Testing whether energies add for a particle on the 4-sphere

(a) A particle on the unit 4-sphere has H = −∇² + V with V = 6 cos θ − 2 cos²θ (ħ²/2m = 1), where θ is the angle from a pole. E₀ is its lowest energy. The ground state has no node, so work among functions of θ alone. Here ∇²ψ = ψ″ + 3ψ′ cot θ, with weight sin³θ. With c = cos θ ∈ [−1, 1], V = 6c − 2c². Let e₁ and e₂ be the corresponding energies with V replaced by V₁ = −2c² and by V₂ = 6c. Prove or refute the claim E₀ ≥ e₁ + e₂.
(b) As in (a), with V = 6 cos θ − 4 cos²θ (which becomes 6c − 4c²) and V₁ = −4c².
(c) As in (a), with V = 6 cos θ − 16 cos²θ (which becomes 6c − 16c²) and V₁ = −16c².

Bounds are rounded outwards (lower ones down, upper ones up). Percentages and bounds on e₁ + e₂ come from the rounded numbers as printed.

(a) Adding the two Hamiltonians counts the kinetic energy twice, so the claim is not automatic. For real W(θ), integrating ‖ψ′ + Wψ‖² by parts gives H = A†A + U, with A = d/dθ + W and U = V + div W − W², where div W = W′ + 3W cot θ. As A†A ≥ 0, H ≥ inf U, and a number lies under U if the difference can be written with no negative term.

For V₁. With W = ac sin θ, U = a²c⁴ + (−a² + 5a − 2)c² − a, and inf U is largest near a = 0.419. For W = (2c/5) sin θ,
  div W = 2c² − 2/5 and W² = 4c²/25 − 4c⁴/25
  U = 4c⁴/25 − 4c²/25 − 2/5
  U + 11/25 = 4c⁴/25 − 4c²/25 + 1/25 = (4/25)(c² − 1/2)² ≥ 0
so e₁ ≥ −11/25 = −0.44.

For V₂. With W = (bc + a) sin θ, U = b²c⁴ + 2abc³ + (a² − b² + 5b)c² + (−2ab + 4a + 6)c − a² − b, and inf U is largest near a = −1.31 and b = −0.193. For W = (−4c/25 − 32/25) sin θ,
  div W = −4c²/5 − 128c/25 + 4/25 and W² = −16c⁴/625 − 256c³/625 − 1008c²/625 + 256c/625 + 1024/625
  U = 16c⁴/625 + 256c³/625 + 508c²/625 + 294c/625 − 924/625
  U + 393/250 = (c + 1/2)²[(c + 1)(16c/625 + 224/625) + 2/125] + 6c²/125 ≥ 0
so e₂ ≥ −393/250 > −1.58.

For V. Take ψ = 1 − 3c/2 + c², so that ψ′ = (3/2 − 2c) sin θ. Averaging over the normalized measure, ⟨cⁿ⁺²⟩/⟨cⁿ⟩ = (n + 1)/(n + 5) and odd moments vanish, so ⟨c²⟩ = 1/5, ⟨c⁴⟩ = 3/35 and ⟨c⁶⟩ = 1/21. Then
  norm = ⟨c⁴ − 3c³ + 17c²/4 − 3c + 1⟩ = 3/35 + 17/20 + 1 = 271/140
  kinetic = ⟨−4c⁴ + 6c³ + 7c²/4 − 6c + 9/4⟩ = −12/35 + 7/20 + 9/4 = 79/35
  potential = ⟨−2c⁶ + 12c⁵ − 53c⁴/2 + 63c³/2 − 20c² + 6c⟩ = −2/21 − 159/70 − 4 = −191/30
and E₀ ≤ (79/35 − 191/30)/(271/140) = −1726/813 < −2.12.

So E₀ ≤ −2.12 < −2.02 ≤ e₁ + e₂, and the claim is false. Numerically (uncertified) e₁ ≈ −0.419, e₂ ≈ −1.510 and E₀ ≈ −2.164, so the sum is off by 4.0% of the zero-point energy (5.84).

(b) For V₁. With W = ac sin θ, U = a²c⁴ + (−a² + 5a − 4)c² − a, and inf U is largest near a = 0.870. For W = (5c/6) sin θ,
  div W = 25c²/6 − 5/6 and W² = 25c²/36 − 25c⁴/36
  U = 25c⁴/36 − 19c²/36 − 5/6
  U + 15/16 = 25c⁴/36 − 19c²/36 + 5/48 = (25/36)(c² − 19/50)² + 7/1800 ≥ 0
so e₁ ≥ −15/16 > −0.94.

For V₂. With W = a sin θ, U = a²c² + (4a + 6)c − a², and inf U is largest near a = −1.18. For W = −(6/5) sin θ,
  div W = −24c/5 and W² = 36/25 − 36c²/25
  U = 36c²/25 + 6c/5 − 36/25
  U + 169/100 = 36c²/25 + 6c/5 + 1/4 = (36/25)(c + 5/12)² ≥ 0
so e₂ ≥ −169/100 = −1.69.

For V. Take ψ = 1 − 2c + 2c², so that ψ′ = (2 − 4c) sin θ. Averaging over the normalized measure, ⟨cⁿ⁺²⟩/⟨cⁿ⟩ = (n + 1)/(n + 5) and odd moments vanish, so ⟨c²⟩ = 1/5, ⟨c⁴⟩ = 3/35 and ⟨c⁶⟩ = 1/21. Then
  norm = ⟨4c⁴ − 8c³ + 8c² − 4c + 1⟩ = 12/35 + 8/5 + 1 = 103/35
  kinetic = ⟨−16c⁴ + 16c³ + 12c² − 16c + 4⟩ = −48/35 + 12/5 + 4 = 176/35
  potential = ⟨−16c⁶ + 56c⁵ − 80c⁴ + 64c³ − 28c² + 6c⟩ = −16/21 − 48/7 − 28/5 = −1388/105
and E₀ ≤ (176/35 − 1388/105)/(103/35) = −860/309 < −2.78.

So E₀ ≤ −2.78 < −2.63 ≤ e₁ + e₂, and the claim is false. Numerically (uncertified) e₁ ≈ −0.881, e₂ ≈ −1.510 and E₀ ≈ −2.886, so the sum is off by 7.0% of the zero-point energy (7.11).

(c) For V₁. With W = ac sin θ, U = a²c⁴ + (−a² + 5a − 16)c² − a, and inf U is largest near a = 3.14. For W = (16c/5) sin θ,
  div W = 16c² − 16/5 and W² = 256c²/25 − 256c⁴/25
  U = 256c⁴/25 − 256c²/25 − 16/5
  U + 144/25 = 256c⁴/25 − 256c²/25 + 64/25 = (256/25)(c² − 1/2)² ≥ 0
so e₁ ≥ −144/25 = −5.76.

For V₂. With W = a sin θ, U = a²c² + (4a + 6)c − a², and inf U is largest near a = −1.18. For W = −(5/4) sin θ,
  div W = −5c and W² = 25/16 − 25c²/16
  U = 25c²/16 + c − 25/16
  U + 7/4 = 25c²/16 + c + 3/16 = (25/16)(c + 8/25)² + 11/400 ≥ 0
so e₂ ≥ −7/4 = −1.75.

For V. Take ψ = 1 − 4c + 5c², so that ψ′ = (4 − 10c) sin θ. Averaging over the normalized measure, ⟨cⁿ⁺²⟩/⟨cⁿ⟩ = (n + 1)/(n + 5) and odd moments vanish, so ⟨c²⟩ = 1/5, ⟨c⁴⟩ = 3/35 and ⟨c⁶⟩ = 1/21. Then
  norm = ⟨25c⁴ − 40c³ + 26c² − 8c + 1⟩ = 15/7 + 26/5 + 1 = 292/35
  kinetic = ⟨−100c⁴ + 80c³ + 84c² − 80c + 16⟩ = −60/7 + 84/5 + 16 = 848/35
  potential = ⟨−400c⁶ + 790c⁵ − 656c⁴ + 284c³ − 64c² + 6c⟩ = −400/21 − 1968/35 − 64/5 = −9248/105
and E₀ ≤ (848/35 − 9248/105)/(292/35) = −1676/219 < −7.65.

So E₀ ≤ −7.65 < −7.51 ≤ e₁ + e₂, and the claim is false. Numerically (uncertified) e₁ ≈ −4.909, e₂ ≈ −1.510 and E₀ ≈ −8.559, so the sum is off by 16% of the zero-point energy (13.4).